Stability against breakup of charges (−1, +3, +2, −2, −2) of masses (10, 2, 2, 1, 1) in a plane

Five point charges move in a continuous plane, with H = Σ pᵢ²/2mᵢ + Σᵢ<ⱼ qᵢqⱼ/rᵢⱼ and ħ = 1. Particles 1 to 5 have charges −1, +3, +2, −2, −2 and masses 10, 2, 2, 1, 1. E is the bottom of the spectrum, at zero total momentum, with identical particles symmetric in space. Labels such as 12 name groups of particles. Is there a bound state, and by how much?

All bounds are rounded outwards (lower ones down, upper ones up), with T and the required −V rounded up. Percentages come from the printed numbers and, except the first trial function's, are rounded down.

By the HVZ theorem the continuum starts at the lowest breakup into two fragments. A trial energy proves binding only against lower bounds on those. A fragment with no attraction counts as 0, and a pair with attraction −g/r and ν = 1/mᵢ + 1/mⱼ has −2g²/ν. Triples are bounded below by a verified local energy (Barta) or by their pairs, and quadruples by a splitting into triples. Upper bounds come from Gaussians or from their own breakups. Rounded outwards:
12: g = 3, ν = 0.6, energy −30
13: g = 2, ν = 0.6, energy [−13.334, −13.333]
24, 25: g = 6, ν = 1.5, energy −48
34, 35: g = 4, ν = 1.5, energy [−21.334, −21.333]
123: [−30.054, −30.000], not shown to be below its pair 12
124, 125: [−60.898, −60.657], at least 26% below its pair 24
134, 135: [−23.514, −23.355], at least 9.4% below its pair 34
234, 235: [−48.095, −48.000], not shown to be below its pair 24
245: [−64.978, −64.560], at least 34% below its pair 24
345: [−23.938, −23.778], at least 11% below its pair 34
1234, 1235: [−72.213, −61.333]
1245: [−71.060, −65.610]
1345: [−28.226, −23.778]
2345: [−90.015, −78.130]

The breakups, up to symmetry, are:
fragments | their charges | energy
124 + 35 | 0, 0 | [−82.232, −81.990]
2345 + 1 | +1, −1 | [−90.015, −78.130]
245 + 13 | −1, +1 | [−78.312, −77.893]
134 + 25 | −1, +1 | [−71.514, −71.355]
1245 + 3 | −2, +2 | [−71.060, −65.610]
1234 + 5 | +2, −2 | [−72.213, −61.333]
345 + 12 | −2, +2 | [−53.938, −53.778]
234 + 15 | +3, −3 | [−48.095, −48.000]
123 + 45 | +4, −4 | [−30.054, −30.000]
1345 + 2 | −3, +3 | [−28.226, −23.778]
145 + 23 | −5, +5 | 0
The threshold is in [−90.015, −81.990]. If the lowest breakup has oppositely charged fragments, their 1/r tail binds them. So it's enough to get below the breakups whose fragments aren't oppositely charged, which lie at or above −82.232 (124 + 35).

A first trial function is exp(−Σ aᵢⱼrᵢⱼ²), with a₁₂ = 1.3, a₁₃ = 17, a₂₄ = a₂₅ = 15, a₃₄ = a₃₅ = 0.81 and the rest zero. Its kinetic energy is Σaν ≈ (1.3 × 0.6 + 17 × 0.6 + 2 × 15 × 1.5 + 2 × 0.81 × 1.5) ≈ 58.4. Each ⟨1/r⟩ is √(2π/Ω), where Ω is the pair's resistance in a network of conductances aᵢⱼ: Ω₁₂ = 0.3691, Ω₁₃ = 0.05648, Ω₁₄ = Ω₁₅ = 0.3986, Ω₂₃ = 0.3643, Ω₂₄ = Ω₂₅ = 0.06421, Ω₃₄ = Ω₃₅ = 0.3912, Ω₄₅ = 0.1265. The potential energy is −3 × 4.126 − 2 × 10.55 + 4 × 3.970 + 6 × 4.153 − 12 × 9.892 − 8 × 4.008 + 4 × 7.048 ≈ −115.3. The total, about −56.9, is 37% short of −90.015.

Sums of such Gaussians, symmetrized and with every aᵢⱼ locally optimized as a random search adds terms, under a growing cap on their widths, give in ball arithmetic the upper bounds U. Margins are relative, and rounded down.
Gaussians | U | margin below −90.015 | below −81.990 (no proof) | seconds
1 | −65.2 | −27.6% | −20.5% | 0.03
4 | −80.5 | −10.6% | −1.82% | 0.1
12 | −88.2 | −2.02% | 7.57% | 0.7
35 | −91.214 | 1.33% | 11.2% | 2.0
100 | −91.823 | 2.00% | 11.9% | 5.8
300 | −91.940 | 2.13% | 12.1% | 28

U first passes −90.015 with 35 Gaussians. The system is bound, by at least 1.92. A separate splitting of H into triples gives E ≥ −125.37, so the binding energy is at most 43.4.

In the last trial state (⟨1/r⟩ is rounded so as to raise the energy, and ⟨r⟩ is uncertified):
pairs | qᵢqⱼ | ⟨1/r⟩ | ⟨r⟩ | ⟨r⟩ of the pair alone
12 | −3 | 15.349 | 0.139 | 0.100
13 | −2 | 9.7008 | 0.193 | 0.150
14, 15 | +2 | 7.8700 | 0.208 | –
23 | +6 | 6.3059 | 0.229 | –
24, 25 | −6 | 11.919 | 0.177 | 0.125
34, 35 | −4 | 8.7393 | 0.217 | 0.188
45 | +4 | 6.3019 | 0.252 | –
Its potential energy is thus V ≤ −183.86, and its kinetic energy is found to be T ≤ 40.259/m₁ + 58.216/m₂ + 22.747/m₃ + 23.717/m₄ + 23.717/m₅. For other masses the same state, best dilated, gives E ≤ −V²/(4T). That proves binding if it's below each breakup whose fragments don't have opposite charges, since a 1/r tail binds any that do. For a fragment of three or more, lighter particles keep the lower bound, and ones f times as heavy at worst multiply it by f. For example:
change | T | E ≤ | those breakups ≥ | verdict
m₁ × 0.8 | 92.948 | −90.92 | −82.24 (124 + 35) | bound
m₁ × 1.25 | 91.137 | −92.72 | −97.46 (124 + 35) | undecided
m₂ × 0.8 | 99.219 | −85.17 | −82.24 (124 + 35) | bound
m₂ × 1.25 | 86.120 | −98.13 | −97.46 (124 + 35) | bound
m₃ × 0.8 | 94.785 | −89.16 | −80.60 (124 + 35) | bound
m₃ × 1.25 | 89.667 | −94.25 | −83.76 (124 + 35) | bound
m₄ × 0.8 | 97.871 | −86.34 | −82.24 (124 + 35) | bound
m₄ × 1.25 | 87.198 | −96.91 | −97.46 (124 + 35) | undecided
m₄ and m₅ × 0.8 | 103.80 | −81.41 | −79.19 (124 + 35) | bound
m₄ and m₅ × 1.25 | 82.455 | −102.49 | −100.74 (124 + 35) | bound
At the original masses it's enough that −V ≥ 181.95 > √(4 × 91.942 × 90.015). The repulsions add up to at most 94.53 and can only raise thresholds, so they could all be 2.0% stronger.